Weighted clusters for the transverse-field Ising ferromagnet on a 2/5-depleted square lattice, J = (−0.3, −1, −1, −0.8), h = 1

Spins 1/2 with Pauli matrices X, Y, Z sit on an infinite square lattice with 2/5 of its sites removed. Its 2D cell has six sites (A, B, C1, C2, D1, D2), and B(−1,0) is B shifted by (−1,0) cells. Each cell's seven bonds form four symmetry classes:
class 1, J₁ = −0.3: A–B, A–B(−1,0) (making chains)
class 2, J₂ = −1: C1–D1, C2–D2 (making dimers)
class 3, J₃ = −1: D1–D2(0,1) (making dimers)
class 4, J₄ = −0.8: A–C1, A–C2 (making three-site paths)
H = Σ J ZᵢZⱼ − h Σ Xᵢ counts each bond once, with h = 1. Bound the ground-state energy per site, e.

Bounds are rounded outwards (lower ones down, upper ones up), and a tiny safety margin can shift even round values. Gaps and percentages come from the printed numbers.

Let z₁, z₂, z₃, z₄ be the means of ⟨ZZ⟩ over each class and x(A), x(B), x(C), x(D) those of ⟨X⟩ over each letter's sites. Then e = −0.1 z₁ − (1/3)z₂ − (1/6)z₃ − (4/15)z₄ − (1/6)x(A) − (1/6)x(B) − (1/3)x(C) − (1/3)x(D). A site's X term anticommutes with its half of its bonds, of norm 1.1 at an A site, 0.3 at a B site, 0.9 at a C site and 1 at a D site. Their squares add, so e ≥ −(1/6)√(1² + 1.1²) − (1/6)√(1² + 0.3²) − (1/3)√(1² + 0.9²) − (1/3)√(1² + 1²) ≥ −1.3417.

Any state bounds e from above. These repeat a unit along the given cell vectors, perhaps with commuting or disjoint gates on top, so that interval arithmetic can evaluate them on the infinite lattice.
optimized unit | repeated by | e ≤
six unentangled spins | (1,0) (0,1) | −1.1803
six spins with 7 commuting gates exp(−iθSᶻSᶻ), one a bond, in local axes | (1,0) (0,1) | −1.1959
one 16-site and two 1-site clusters | (1,0) (0,3) | −1.1979
one 12-site cluster joined by two 4-site gates | (1,0) (0,2) | −1.2018

For Anderson's cluster bound, spread one cell's total couplings, −0.6 for z₁, −2 for z₂, −1 for z₃, −1.6 for z₄, −1 for x(A), −1 for x(B), −2 for x(C) and −2 for x(D), over the matching terms in a cluster, to make an operator W. Averaged over its symmetry copies, ⟨W⟩ = 6e in the ground state, so e ≥ λ/6 for its lowest eigenvalue λ. The weights can be tuned, and other terms added with weights that cancel over equivalent places, since neither changes that average. These are five of 33 clusters tried with tuned weights, each the best trade-off of bound and simplicity in its size range, except III, picked as a weaker contrast:
I, C1 with its two neighbours and five further sites: C1, A, D1, C2, D2(0,1), C2(0,1), B, B(−1,0)
II, C1 with its two neighbours and seven further sites: C1, A, D1, C2, D2(0,1), C2(0,1), D2, A(0,1), B, B(−1,0)
III, a class-3 bond with its two neighbours and six further sites: D1, D2(0,1), C1, C2(0,1), A, A(0,1), B, B(−1,0), B(0,1), B(−1,1)
IV, A with its four neighbours and six further sites: A, B, B(−1,0), C1, C2, D1, D2, D1(0,−1), D2(0,1), C1(0,−1), C2(0,1)
V, A with its four neighbours and eight further sites: A, B, B(−1,0), C1, C2, A(1,0), A(−1,0), D1, D2, D1(0,−1), D2(0,1), C1(0,−1), C2(0,1)

The table has certified lower bounds on e, with the number of free weights in brackets. The gap is from a row's best bound to the best trial state's energy, relative to that energy's magnitude, 1.2018.
cluster | sites | bonds by class | equal weights | tuned weights | added pair terms | added three-site terms | gap | seconds
I | 8 | 2+2+1+2 | −1.2321 | −1.2168 (5) | −1.2163 (15) | −1.2163 (45) | 1.2% | 0.6
II | 10 | 2+3+1+3 | −1.2363 | −1.2117 (9) | −1.2115 (41) | not run | 0.81% | 2
III | 10 | 4+2+1+2 | −1.2225 | none free | none free | none free | 1.7% | 0.1
IV | 11 | 2+4+2+2 | −1.2283 | −1.2105 (3) | −1.2105 (8) | −1.2105 (22) | 0.72% | 1
V | 13 | 4+4+2+2 | −1.2744 | −1.2078 (5) | −1.2077 (12) | not run | 0.49% | 10
On V, tuned weights close 92% of the gap from −1.2744 and added pair terms 0.14%. The 8 sites of I beat the 10 of III by 0.0062.

Number the sites of IV from 1 to 11. Each row's terms share its weight evenly.
for | terms | equal weight | mean in a ground state of that W | tuned weight
z₁ | 1–2, 1–3 | −0.6 | 0.351 | −0.6
z₂ | 4–6, 5–7 | −1 | 0.625 | −1.7
z₂ | 8–10, 9–11 | −1 | 0.514 | −0.3
z₃ | 6–9, 7–8 | −1 | 0.578 | −1
z₄ | 1–4, 1–5 | −1.6 | 0.676 | −1.6
x(A) | 1 | −1 | 0.612 | −1
x(B) | 2, 3 | −1 | 0.922 | −1
x(C) | 4, 5 | −1 | 0.591 | −1.9
x(C) | 10, 11 | −1 | 0.845 | −0.1
x(D) | 6, 7 | −1 | 0.672 | −1.4
x(D) | 8, 9 | −1 | 0.718 | −0.6
Equal weights let x(C) be 0.591 on site 4 but 0.845 on the equivalent site 10. Tuning gives these two terms the weights −0.95 and −0.050, and both means become 0.695 in a mixture of the tuned W's lowest states. With these rounded weights, interval Cholesky factorization proves W ≥ −7.2631, so e ≥ −1.2106. The table's −1.2105 comes from a separate certificate, with the weights tuned to seven decimals.

The best lower bound is the table's entry for V with added pair terms, whose certificate isn't printed. So −1.2077 ≤ e ≤ −1.2018, which is 0.0215 to 0.0274 below the unentangled state's −1.1803. Quantum Monte Carlo on 960 sites at temperature 1/10 gives an uncertified −1.2022 ± 0.0003.
uncertified mean | optimum of cluster V | best trial state | difference × coefficient in e
z₁ | 0.2937 | 0.3170 | −0.0023
z₂ | 0.6111 | 0.6355 | −0.0081
z₃ | 0.6199 | 0.6446 | −0.0041
z₄ | 0.5693 | 0.5976 | −0.0075
x(A) | 0.6847 | 0.6502 | 0.0058
x(B) | 0.9296 | 0.9202 | 0.0016
x(C) | 0.6899 | 0.6593 | 0.0102
x(D) | 0.6613 | 0.6300 | 0.0104
The last column adds up to 0.0060, which differs from cluster V's gap of 0.0059 owing to rounding.

Retuning cluster IV, without added terms, at other values of h gives these bounds, beside some of its uncertified means:
h | e ≥ | x(A) | x(B) | x(C) | x(D)
0.25 | −0.8885 | 0.12 | 0.39 | 0.14 | 0.13
0.5 | −0.9521 | 0.26 | 0.66 | 0.29 | 0.26
0.75 | −1.0566 | 0.44 | 0.82 | 0.46 | 0.43
1.25 | −1.4096 | 0.83 | 0.97 | 0.84 | 0.81
1.5 | −1.6301 | 0.90 | 0.99 | 0.90 | 0.88
2 | −2.0959 | 0.95 | 0.99 | 0.95 | 0.94
Used as a trial state at another h, the original ground state has energy e + (−(1/6)x(A) − (1/6)x(B) − (1/3)x(C) − (1/3)x(D))(h − 1), which can't be below that row's bound. Since e ≤ −1.2018, h = 1.25 gives (1/6)x(A) + (1/6)x(B) + (1/3)x(C) + (1/3)x(D) ≤ (−1.4096 + 1.2018)/(−0.25) ≤ 0.832 and h = 0.75 gives (1/6)x(A) + (1/6)x(B) + (1/3)x(C) + (1/3)x(D) ≥ (−1.0566 + 1.2018)/0.25 ≥ 0.580.